Relaxation rate of a birth–death process with division

A count n = 0, 1, 2, … rises by one at rate b(n) = 2 + 3n (inflow + division) and falls by one at rate d(n) = 0.1n(n + 5) + 0.5n²/(n² + 25) (recombination with an excess partner + sigmoidal predation). Bound the generator's gap Δ, with no cut-off on n.

Bounds are rounded outwards (lower ones down, upper ones up), and the constant B in Hardy's inequality is rounded up. Percentages come from the printed bounds.

For any observable f, the differences f(n+1) − f(n) decay under a tridiagonal matrix whose row n is −d(n), a(n) = b(n) + d(n+1), −b(n+1). Constants drop out, so its lowest level is Δ. A positive trial vector with successive ratios v(n) gives Chen's Barta-type bound Δ ≥ inf κ(n), κ = a(n) − d(n)/v(n−1) − b(n+1)v(n).
With v = 1, κ = (2n⁵ − 20n⁴ + 54n³ − 1124n² + 350n − 15475)/[10(n² + 25)(n² + 2n + 26)], and runs −2.38, −2.15, −1.94, −1.74, −1.55, −1.35, …. Its least value is at n = 0, and gives no bound.

From π(n+1)/π(n) = b(n)/d(n+1), the equilibrium π runs 1.3×10⁻⁷, 4.3×10⁻⁷, 1.5×10⁻⁶, 4.6×10⁻⁶, 0.000013, 0.000036, 0.000088, 0.00020, 0.00043, 0.00087, 0.0016, 0.0029, 0.0049, 0.0078, 0.012, 0.017, 0.024, 0.031, 0.039, 0.048, 0.056, 0.063, …, with median 24. Hardy's inequality gives Δ ≥ 1/(4B), where B is the largest product of a tail's probability and the resistance Σ1/(πb) between it and the median. From the unrounded π, the largest on each side are 1.337×10⁻⁷ × 4315160 for n ≤ 0 and 0.2232 × 0.9574 for n ≥ 29. So Δ ≥ 1/(4 × 0.577) ≥ 0.433.

To force κ ≥ x, take p(n) = b(n+1)v(n) from the pivots p(n) = a(n) − x − b(n)d(n)/p(n−1). Long values of b, d and a are shown to five digits, but used unrounded:
n | b | d | a | p at x = 1.54, rounded down | at 1.55, up
0 | 2 | 0 | 681/260 | 1.079 | 1.07
1 | 5 | 161/260 | 938/145 | 2.059 | 2.026
2 | 8 | 213/145 | 3581/340 | 3.284 | 3.182
3 | 11 | 861/340 | 3033/205 | 4.772 | 4.491
4 | 14 | 778/205 | 19.25 | 6.575 | 5.87
5 | 17 | 5.25 | 7288/305 | 8.78 | 7.141
6 | 20 | 2103/305 | 28.731 | 11.48 | 7.87
7 | 23 | 6461/740 | 33.760 | 14.72 | 6.694
8 | 26 | 4788/445 | 38.982 | 18.43 | −4.358
9 | 29 | 12.982 | 44.4 | 22.43 | –
10 | 32 | 15.4 | 50.014 | 26.5 | –
11 | 35 | 18.014 | 55.826 | 30.49 | –
12 | 38 | 20.826 | 61.836 | 34.33 | –
13 | 41 | 23.836 | 68.043 | 38.03 | –
14 | 44 | 27.043 | 74.45 | 41.62 | –
15 | 47 | 30.45 | 81.056 | 45.12 | –
16 | 50 | 34.056 | 87.860 | 48.58 | –
17 | 53 | 37.860 | 94.864 | 52.01 | –
18 | 56 | 41.864 | 102.07 | 55.45 | –
19 | 59 | 46.068 | 1861/17 | 58.91 | –
20 | 62 | 858/17 | 117.07 | 62.41 | –
21 | 65 | 55.073 | 124.88 | 65.97 | –
22 | 68 | 59.875 | 132.88 | 69.61 | –
23 | 71 | 64.877 | 141.08 | 73.36 | –
24 | 74 | 70.079 | 7773/52 | 77.25 | –
25 | 77 | 3925/52 | 158.08 | – | –
As p(24) ≥ b(25), continue with v = 1. Then κ(25 + j) − 1.54 ≥ (10j⁵ + 1073j⁴ + 44916j³ + 897903j² + 8206800j + 24181325)/[50(j² + 52j + 701)(j² + 50j + 650)] ≥ 0, so Δ ≥ 1.54. The pivot −4.358 shows that a finite block has a level at or below 1.55, so Δ ≤ 1.55.

The same two tests, with x optimized:
pivots kept | tail v | Δ ≥ | Δ ≤ | width over the best upper bound | seconds
5 | 1 | none | 1.586 | – | 0.2
11 | 1 | none | 1.5465 | – | 0.2
16 | 1 | 0.327 | 1.54506 | 79% | 0.2
21 | 1 | 1.11 | 1.54477 | 28% | 0.2
26 | 1 | 1.54369 | 1.54464 | 0.062% | 0.2
32 | 1 | 1.54445 | 1.54455 | 0.0065% | 0.2
37 | 1 | 1.54449 | 1.54451 | 0.0013% | 0.2

So 1.54449 ≤ Δ ≤ 1.54451, a width of 0.0013% of the upper bound. Hardy reaches 28% of that bound. The test function n has ⟨b⟩/Var n ≈ 75.1/30.4, about 1.60 times that bound (uncertified).